Is there a gap in a qutrit chain with the move 10 ↔ 11 ↔ 12?

Each site of an infinite chain has the states |0⟩, |1⟩, |2⟩, and H = Σhᵢ, where hᵢ acts on 2 consecutive sites as P₁ + P₂, with orthogonal projectors on
P₁: 2|10⟩ − |11⟩ + |12⟩
P₂: the span of |20⟩, |22⟩
Bound Δ, the infimum of the positive spectrum over all finite defects and domain walls between zero-energy states.

All bounds are rounded outwards (lower ones down, upper ones up). The percentage width comes from the printed bounds, as does the percentage after “at least”, which is rounded down.

Up to period 3, the repeating pattern on which no term acts is 0.

Upper bounds. H maps a finite defect in such patterns only to other shapes and positions of it, and any positive level among these is at least Δ. A search of hundreds of defects for low levels gave these examples:
- …000 2 000… cannot move. On it H = 1.
- …000 1 000… reaches more than 1000 shapes. Keeping 3, 10, 40, 200, 1000 of them, always adding the narrowest neighbour (widths up to 2, 4, 5, 6, 8), and minimizing ⟨H²⟩/⟨H⟩, which ignores zero modes, gives Δ ≤ 0.473, 0.318, 0.240, 0.215, 0.197.

On 3 sites, h₁+h₂ splits the strings on which it acts into connected classes:
010 011 012 (and 1 more with this spectrum): [[4,−2,2], [−2,1,−1], [2,−1,1]]/6, eigenvalues 0 (×2), 1
020 (and 5 more with this spectrum): 1
the 9 strings connected to 100: characteristic polynomial x³(6x² − 12x + 5)(216x⁴ − 864x³ + 1224x² − 720x + 145), eigenvalues 0 (×3), 0.435, (6 − √6)/6, 0.879, 1.12, …
220 (and 1 more with this spectrum): 2

A short certificate, checked exactly, is M = 0.75{h₁,h₂} + 0.25{h₂,h₃} + {h₁,h₃} + ΣᵢΣ_P aᵢ(P) Pᵢ ≥ 0, where h = ΣP:
projector | a₁, a₂, a₃ | 1 − Σa
P₁ | 0.4, 0.4, 0.11 | 0.09
P₂ | 0.01, 0.7, 0.2 | 0.09
The anticommutators have total weight 1 at each distance up to 2, as in H², and farther terms commute and have products ≥ 0. So the translates of M add up to at most H² − 0.09H, and Δ ≥ 0.09.

Lower bounds. Let εₘ be the least nonzero level of m consecutive terms with open ends. Terms more than 1 apart commute, so their products are ≥ 0, and ‖h‖ ≤ 1. Squaring the block and adding its translates, as Knabe did, then gives Δ ≥ (mεₘ − 1)/(m − 1). Gosset and Mozgunov's weights j(m + 1 − j) on the terms give (35/32)(ε₅ − 1/7) at m = 5. More flexibly, a semidefinite program makes Σᵢⱼhᵢhⱼ/(m − |i − j|) − γΣhᵢ/m + Y⊗1 − 1⊗Y ≥ 0 on the block, where Y acts on the excited states of m − 1 terms, within each class of strings that they connect. Over all translates Y cancels and only distant products are missing, so H² ≥ γH and Δ ≥ γ.
m | largest matrix | εₘ ≥ | in the class of | Knabe | Gosset–Mozgunov | unknowns in Y | γ | seconds
2 | 9 | 0.4353 | 100 | none | none | 3 | 0.0322 | 0.04
3 | 27 | 0.3058 | 1000 | none | 0.00805 | 31 | 0.151 | 0.1
4 | 81 | 0.2525 | 10000 | 1/300 | 1/16 | 329 | 0.160 | 0.6
5 | 243 | 0.2250 | 100000 | 1/32 | 0.0898 | 3421 | 0.163 | 19

What mattered at m = 4. Each version of that inequality is limited by a worst block state (uncertified), whose products at distance 0, 1, … add up to about the best γ, in units of its energy. With Y = 0 it has 14, 36, 36, 14% of its energy on successive terms, whereas Y forces equal shares.
version | % of its energy in the leading parts of h | products by distance | γ
Y = 0 | P₁: 81, P₂: 19 | 1.0000, −1.0121, 0.0271, 0.0007 | 0.0157
no products beyond distance 1 | P₁: 84, P₂: 16 | 1.0000, −0.9027 | 0.0973
full | P₁: 83, P₂: 17 | 1.000, −0.870, 0.028, 0.002 | 0.160

So 0.163 ≤ Δ ≤ 0.197, a width of 17% of the upper bound. The level ε₅ exceeds Δ by at least 14%.